Is there a gap in a chain of 3 species with biased exchange?

Each site of an infinite chain has the states |0⟩, |1⟩, |2⟩, and H = Σhᵢ, where hᵢ acts on 2 consecutive sites as P₁ + P₂ + P₃ + (1/4)P₄, with orthogonal projectors on
P₁: |01⟩ − 2|10⟩
P₂: |02⟩ − 3|20⟩
P₃: 2|12⟩ − 3|21⟩
P₄: |11⟩
Bound Δ, the infimum of the positive spectrum over all finite defects and domain walls between zero-energy states.

All bounds are rounded outwards (lower ones down, upper ones up). The percentage width comes from the printed bounds, as does the percentage after “at least”, which is rounded down.

The moves conserve the counts N(1) and N(2). Up to period 3, the repeating patterns on which no term acts are 0 and 2.

Upper bounds. H maps a finite defect in such patterns only to other shapes and positions of it, and any positive level among these is at least Δ (z is the Bloch phase per step, tried at ±1). A search of hundreds of defects for low levels gave these examples:
- …000 2 000… only hops, in steps of 1. On it 10H = 10 − 3z − 3z⁻¹. At z = 1 this is 2/5.
- …000 1 000… only hops, in steps of 1. On it 5H = 5 − 2z − 2z⁻¹. At z = 1 this is 1/5.
- …222 1 222… only hops, in steps of 1. On it 13H = 13 − 6z − 6z⁻¹. At z = 1 this is 1/13.

On 3 sites, h₁+h₂ splits the strings on which it acts into connected classes:
001 010 100: [[1,−2,0], [−2,5,−2], [0,−2,4]]/5, eigenvalues 0, 3/5, 7/5
002 020 200 (and 1 more with this spectrum): [[1,−3,0], [−3,10,−3], [0,−3,9]]/10, eigenvalues 0, 7/10, 13/10
011 101 110: [[9,−8,0], [−8,20,−8], [0,−8,21]]/20, characteristic polynomial 400x³ − 1000x² + 661x − 93, eigenvalues 0.192, 0.804, 1.50
012 021 102 120 201 210: [[66,−60,−52,0,0,0], [−60,103,0,0,−39,0], [−52,0,117,−39,0,0], [0,0,−39,157,0,−60], [0,−39,0,0,143,−52], [0,0,0,−60,−52,194]]/130, characteristic polynomial x(x − 2)(325x² − 650x + 289)², eigenvalues 0, (65 − 6√13)/65 (×2), (65 + 6√13)/65 (×2), 2
111: 1/2
112 121 211: [[29,−24,0], [−24,52,−24], [0,−24,49]]/52, characteristic polynomial 2704x³ − 6760x² + 4325x − 557, eigenvalues 0.172, 0.770, 1.56
122 212 221: [[4,−6,0], [−6,13,−6], [0,−6,9]]/13, eigenvalues 0, 7/13, 19/13

A short certificate, checked exactly, is M = {h₁,h₂} + ΣᵢΣ_P aᵢ(P) g(P) Pᵢ ≥ 0, where h = Σg(P) P:
projector | g | a₁, a₂ | g − Σa
P₁ | 1 | 0.7, 0.25 | 0.05
P₂ | 1 | 0.5, 0.45 | 0.05
P₃ | 1 | 0.4, 0.55 | 0.05
P₄ | 1/4 | 0.13, 0.07 | 0.05
The anticommutators have total weight 1 at distance 1, as in H², and farther terms commute and have products ≥ 0. So the translates of M add up to at most H² − 0.05H, and Δ ≥ 0.05.

Lower bounds. Let εₘ be the least nonzero level of m consecutive terms with open ends. Terms more than 1 apart commute, so their products are ≥ 0, and ‖h‖ ≤ 1. Squaring the block and adding its translates, as Knabe did, then gives Δ ≥ (mεₘ − 1)/(m − 1), which no length below makes positive. More flexibly, a semidefinite program makes Σᵢⱼhᵢhⱼ/(m − |i − j|) − γΣhᵢ/m + Y⊗1 − 1⊗Y ≥ 0 on the block, where Y acts on the excited states of m − 1 terms, within each class of strings that they connect. Over all translates Y cancels and only distant products are missing, so H² ≥ γH and Δ ≥ γ.
m | largest matrix | εₘ ≥ | in the class of | unknowns in Y | γ | seconds
2 | 6 | 0.1717 | 112 | 4 | 0.0660 | 0.02
3 | 12 | 0.1372 | 1122 | 40 | 0.0720 | 0.05
4 | 30 | 0.1157 | 01122 | 312 | 0.0736 | 0.1
5 | 90 | 0.1028 | 011222 | 2336 | 0.0741 | 3
6 | 210 | 0.0952 | 0112222 | – | not run | 0.1

What mattered at m = 4. Each version of that inequality is limited by a worst block state (uncertified), whose products at distance 0, 1, … add up to about the best γ, in units of its energy. With Y = 0 it has 30, 34, 27, 9% of its energy on successive terms, whereas Y forces equal shares.
version | % of its energy in the leading parts of h | products by distance | γ
Y = 0 | P₄: 55, P₃: 45 | 0.587, −0.595, 0.001, 0.0001 | none
no products beyond distance 1 | P₄: 52, P₃: 44, P₁: 4, the rest: <1 | 0.6121, −0.5429 | 0.0692
full | P₃: 56, P₄: 41, P₁: 3, the rest: <1 | 0.6900, −0.6180, 0.0013, 0.0003 | 0.0736

So 0.0741 ≤ Δ ≤ 1/13, a width of 3.7% of the upper bound. The level ε₆ exceeds Δ by at least 23%.